Beyond T2 with three-electron density matrices: HOSi⁺ with Si–O at 1.9 Å, (8e, 8o)

The model geometry is linear, with these bond lengths in Å: Si–O 1.56; O–H 0.97. From there Si–O is set to 1.9 Å, the pieces moving rigidly. H is the Coulomb Hamiltonian of 8 electrons in the 8 natural orbitals of a ¹A₁ CASSCF/def2-SVP solution, with 7 inner orbitals (5 a₁, 1 b₁, 1 b₂) kept full. This finite model is defined by its integrals in double precision, and its lower bounds say nothing about the continuum.

Orbitals (C2v labels; main atomic weights; outer means beyond the valence shells):
1 (a₁): σ(Si–O, O–H); O 2s 74%, H 1s 17%
2 (a₁): σ(Si–O, O–H); O 2p 68%, Si 3p 15%
3 (b₁), 4 (b₂): O 2pπ
5 (b₁), 6 (b₂): partly outer O pπ
7 (a₁): σ*(Si–O, O–H); Si 3p 41%, O 2p 20%, non-valence 21%
8 (a₁): σ*(O–H); H 1s 50%, O 2s 15%, non-valence 19%

The determinant Φ with occupations |22220000⟩ lies at −363.8940 hartree. E is H's lowest singlet eigenvalue, in millihartree (mEh) from there, and −E will be called the correlation energy. How much of the gap that the two-electron conditions leave do the four three-electron conditions close, and which of them matter?

Energy bounds are rounded outwards (lower ones down, upper ones up). The gaps and percentages that follow come from the printed numbers, except the last sentence's shares, which are rounded to add up to 100%.

⟨H⟩ is linear in the one- and two-electron density matrices (the moments), so its minimum under conditions that every state obeys is a lower bound, here certified in interval arithmetic. The minimizing moments are called the optimum. With annihilators a, occupations n = a†a and their total N, ⟨B†B⟩ ≥ 0 for any linear combination B of monomials aa (D), a†a† (Q) or a†a (G). For aaa (T1) or a†aa (T2), the three-electron terms cancel in ⟨B†B + BB†⟩ ≥ 0. The moments are spin-invariant, and obey the sum rules ⟨X(N − 8)⟩ = ⟨XS_z⟩ = 0 for X = 1 or a†a.

Full CI (492 ¹A₁ functions) gives a state Ψ with the leading weights |22220000⟩ 0.946, |22111100⟩ 0.0087, |21121010⟩ 0.0066, |21210110⟩ 0.0066, |22022000⟩ 0.0057, |22200200⟩ 0.0057. Ψ proves E ≤ −148.0671 and is numerically exact, so a lower bound's gap to that is its own slack. With two-electron moments alone:
conditions | E ≥ | gap | gap over −E | seconds
DQG | −159.96 | 11.8929 | 8.0% | 0.2
DQG+T1 | −152.87 | 4.8029 | 3.2% | 0.4
DQG+T1+T2 | −148.669 | 0.6019 | 0.41% | 2.3

T1 and T2 each ask only that a sum of two squares be positive. With three-electron moments as further unknowns, each square can be held positive alone: ⟨B†B⟩ ≥ 0 for B of type aaa (D3) and a†a†a† (Q3), which add up to T1, and a†aa (E3) and a†a†a (F3), which add up to T2. The sum rules, now also with X = a†a†aa, tie the 56 electron triples to the 28 pairs. The unknowns grow from 352 to 4,488, and the new conditions are matrices of these sizes, by spatial symmetry.
operators | a₁ | a₂ | b₁ | b₂
D3, Q3, spin 1/2 | 52 | 32 | 42 | 42
D3, Q3, spin 3/2 | 12 | 16 | 14 | 14
E3, F3, spin 1/2 | 160 | 96 | 128 | 128
E3, F3, spin 3/2 | 64 | 48 | 56 | 56

Each line below adds some of them to DQG+T1+T2. An eigenvalue is the least value of a condition's mean square over B with coefficients of norm 1, and the last column has those below −10⁻⁵ of the conditions left out, at the optimum found. That optimum is uncertified. Its three-electron moments do not enter ⟨H⟩ and need not be unique, so one violated inequality can sometimes be mended at no cost, even where the whole condition cannot.
added | E ≥ | gap over −E | share of the DQG+T1+T2 gap closed | seconds | eigenvalues
D3 and Q3 | −148.669 | 0.41% | 0% | 63 | E3 −0.0040, F3 −0.0041
E3 | −148.1910 | 0.084% | 79% | 60 | Q3 −0.00021, F3 −0.00041
F3 | −148.1787 | 0.075% | 81% | 59 | D3 −0.00028, E3 −0.00047
E3 and F3 | −148.1005 | 0.023% | 94% | 72 | –
all four | −148.1001 | 0.022% | 95% | 73 | –

With E3, the optimum violates F3, for example on orbitals 1, 2 [σ(Si–O, O–H)], 3 [O 2pπ], 5 [partly outer O pπ] and 8 [σ*(O–H)]. Take B₁ = a†₂↑a†₈↑a₅↓, B₂ = a†₁↑a†₃↑a₂↓ and B₃ = a†₁↑a†₂↑a₃↓.
rounded mean of | Ψ | optimum
B₁†B₁ = (1−n₂↑)n₅↓(1−n₈↑) = n₅↓ − n₂↑n₅↓ − n₅↓n₈↑ + n₂↑n₅↓n₈↑ | 0.002588 | 0.002603
B₂†B₂ = (1−n₁↑)n₂↓(1−n₃↑) | 0.000404 | 0.000408
B₃†B₃ = (1−n₁↑)(1−n₂↑)n₃↓ | 0.000399 | 0.000379
B₁†B₂ = a†₅↓a₈↑a₂↑a†₁↑a†₃↑a₂↓ = −a†₁↑a†₃↑a†₅↓a₈↑a₂↓a₂↑ | 0.000088 | 0.000086
B₁†B₃ = −(1−n₂↑)a†₁↑a†₅↓a₈↑a₃↓ | 0.000955 | 0.000956
B₂†B₃ = −(1−n₁↑)a†₂↑a†₂↓a₃↓a₃↑ | −0.000013 | −0.000146
For B = B₁ − B₂ − 3B₃, the last column gives ⟨B†B⟩ = 0.002603 + 0.000408 + 9×0.000379 − 2×0.000086 − 6×0.000956 − 6×0.000146 = −0.000362, against 0.000599 in Ψ. T2 lets this pass, because the optimum's ⟨BB†⟩ is about 0.086, which makes up for it. Imposing this 3×3 block alone gains next to nothing.

With F3, the optimum violates E3, for example on orbitals 1 [σ(Si–O, O–H)], 3 [O 2pπ], 5 [partly outer O pπ], 7 [σ*(Si–O, O–H)] and 8 [σ*(O–H)]. Take B₁ = a†₃↓a₇↑a₁↑, B₂ = a†₇↓a₈↑a₅↑ and B₃ = a†₅↓a₈↑a₇↑.
rounded mean of | Ψ | optimum
B₁†B₁ = n₁↑(1−n₃↓)n₇↑ = n₁↑n₇↑ − n₁↑n₃↓n₇↑ | 0.002727 | 0.002746
B₂†B₂ = n₅↑(1−n₇↓)n₈↑ | 0.000429 | 0.000431
B₃†B₃ = (1−n₅↓)n₇↑n₈↑ | 0.000406 | 0.000368
B₁†B₂ = a†₁↑a†₇↑a₃↓a†₇↓a₈↑a₅↑ = −a†₁↑a†₇↑a†₇↓a₈↑a₅↑a₃↓ | 0.000179 | 0.000178
B₁†B₃ = −n₇↑a†₁↑a†₅↓a₈↑a₃↓ | 0.000956 | 0.000961
B₂†B₃ = −n₈↑a†₅↑a†₅↓a₇↓a₇↑ | −0.000019 | −0.000186
For B = B₁ − B₂ − 2B₃, the last column gives ⟨B†B⟩ = 0.002746 + 0.000431 + 4×0.000368 − 2×0.000178 − 4×0.000961 − 4×0.000186 = −0.000295, against 0.000522 in Ψ. T2 lets this pass, because the optimum's ⟨BB†⟩ is about 0.037, which makes up for it. Imposing this 3×3 block alone gives E ≥ −148.1785, closing 0.2% of the gap of that rung.

The optima can be compared with Ψ. In this selection, n with no arrow counts both spins, and S is an orbital's spin.
rounded mean of | Ψ | all four | DQG+T1+T2 | DQG
n₁ | 1.984 | 1.984 | 1.983 | 1.979
n₂ | 1.972 | 1.972 | 1.971 | 1.969
n₃, n₄ | 1.966 | 1.966 | 1.965 | 1.963
n₅, n₆ | 0.033 | 0.033 | 0.034 | 0.037
n₇ | 0.027 | 0.027 | 0.027 | 0.031
n₈ | 0.019 | 0.019 | 0.019 | 0.022
a†₅↑a†₅↓a₃↓a₃↑ | −0.077 | −0.077 | −0.078 | −0.077
a†₇↑a†₇↓a₂↓a₂↑ | −0.062 | −0.062 | −0.062 | −0.068
a†₈↑a†₈↓a₁↓a₁↑ | −0.037 | −0.037 | −0.037 | −0.022
S₃·S₅ | −0.012 | −0.012 | −0.012 | −0.013
S₂·S₇ | −0.011 | −0.011 | −0.010 | −0.010

So −148.1001 ≤ E ≤ −148.0671. The three-electron conditions divide the gap by about 0.6019/0.0330 = 18, for 32 times the run time. What is left is the sum of the certificate's squares in Ψ. In the one found, before rounding, F3 holds 51%, E3 holds 46% and the others 3%.